Torsional levels of pyridine-3-carbaldehyde

Let φ be the C(also bonded to H and N)–C–C–O dihedral angle of pyridine-3-carbaldehyde (SMILES O=Cc1cccnc1). In cm⁻¹, on 2π-periodic functions,

H = −(d/dφ)F(d/dφ) + V, F = 1.84 + 0.01 cos φ + 0.1 cos 2φ,
V = 1324 + 95 cos φ − 1249 cos 2φ + 35 cos 3φ + 55 cos 4φ.

V was fitted to MP2/def2-TZVP energies along a relaxed scan (rms error 5 cm⁻¹), and F to the inverse reduced moment of inertia; the rounded numbers define H. Let E₀ < E₁ < … be the levels whose states are even in φ. Bound the ground level E₀ and the spacings above it, and find what they prove about the shape of pyridine-3-carbaldehyde. All claims are about this model, not about experiment.

Bounds, including derived ones, the tabulated min U and any figure marked "at least", are rounded outwards (lower ones down, upper ones up). Percentages come from the printed numbers.

Between 0° and 180°, V peaks at 90° (2628.0). The well at 0° has V = 260.000 and V″ = 3706.00, so its harmonic quantum is √(2·1.95000·3706.00) = 120.222 and its harmonic ground level 320.111. The well at 180° has V = 0.000 and V″ = 4526.00, so its harmonic quantum is √(2·1.93000·4526.00) = 132.175 and its harmonic ground level 66.088.

For any S(φ), Barta's inequality with exp S gives E₀ ≥ min U, where U = V − (FS′)′ − FS′². A cosine series S makes U a polynomial in cos φ, whose minimum is checked by Sturm's theorem.

S = −34 cos φ gives U ≈ 289.380 + 31.250 cos φ − 243.620 cos 2φ + 32.790 cos 3φ + 83.900 cos 4φ, with the minima 153 at 29° and 65.444 at 173°.

S = −35.12 cos φ − 0.28 cos 2φ gives a U with the minima 66.262 at 38° and 65.477 at 173°.

S = −37.118893 cos φ + 0.1327255 cos 2φ + 0.4009249 cos 3φ gives a U with the minima 65.700065 at 71°, 65.700041 at 168° and 65.700039 at 180°.

cosines in S | best min U found | distance to the upper bound 65.700309, relative to the zero-point energy 65.7 | time
1 | 65.44 | 0.40% | 70 ms
2 | 65.47 | 0.35% | 100 ms
3 | 65.70003 | 0.00042% | 200 ms

Excited levels need another argument. Keep cos mφ for m ≤ M. Within the omitted waves H ≥ 1.73m², and only the first 4 of them couple back, so a finite matrix bounds every level from below. That floor passes E₁ only from m ≈ √(319.8/1.73) = 13.6. The upper ends are Ritz values, and the results after this table use M = 36. Rows that would repeat the one above are left out.

M | E₀ | E₁ | time
6 | [−250, 116] | [−152, 358] | 7 ms
12 | [−43, 68] | [68, 321] | 10 ms
18 | [65.665, 65.710] | [281, 320] | 10 ms
24 | [65.700299, 65.700314] | [319.848567, 319.848570] | 20 ms
30 | [65.700308, 65.700309] | [319.848568, 319.848569] | 20 ms

In this table Barta's bound with 3 cosines is passed at M = 24. The lowest harmonic level, 66.088, is too high by at least 0.38.

With E₁ in [319.848568, 319.848569], the spacing E₁ − E₀ is 254.14 to 254.15. The same truncation works in the other sector, where the bounds are subtracted before rounding. Among sin mφ, the lowest level is 130.99 to 131.00 above E₀. E₀ is about 2562.3 below the lowest peak, at 90°.

Which levels belong to the well at 0°? A Ritz vector's residual, over the certified distance to the neighbouring levels, bounds the error in any probability (Davis–Kahan), here by 2×10⁻⁸. The weights from 0° to 90°, with its symmetric images, are:

level | energy | weight
E₀ | [65.700308, 65.700309] | ≤ 0.001
E₁ | [319.848568, 319.848569] | ≥ 0.999

So E₁ is the first of these levels to lie mostly in that range, and it is below the well's rim, 2628.0. That conformer of pyridine-3-carbaldehyde is 254.14 to 254.15 cm⁻¹ above the ground level. Against the well at 180°, the minima alone would say 260.00, and the harmonic levels 254.02.

Gaps and ratios use the printed bounds unless stated. Intermediate decimals and uncertified values are each rounded from full precision.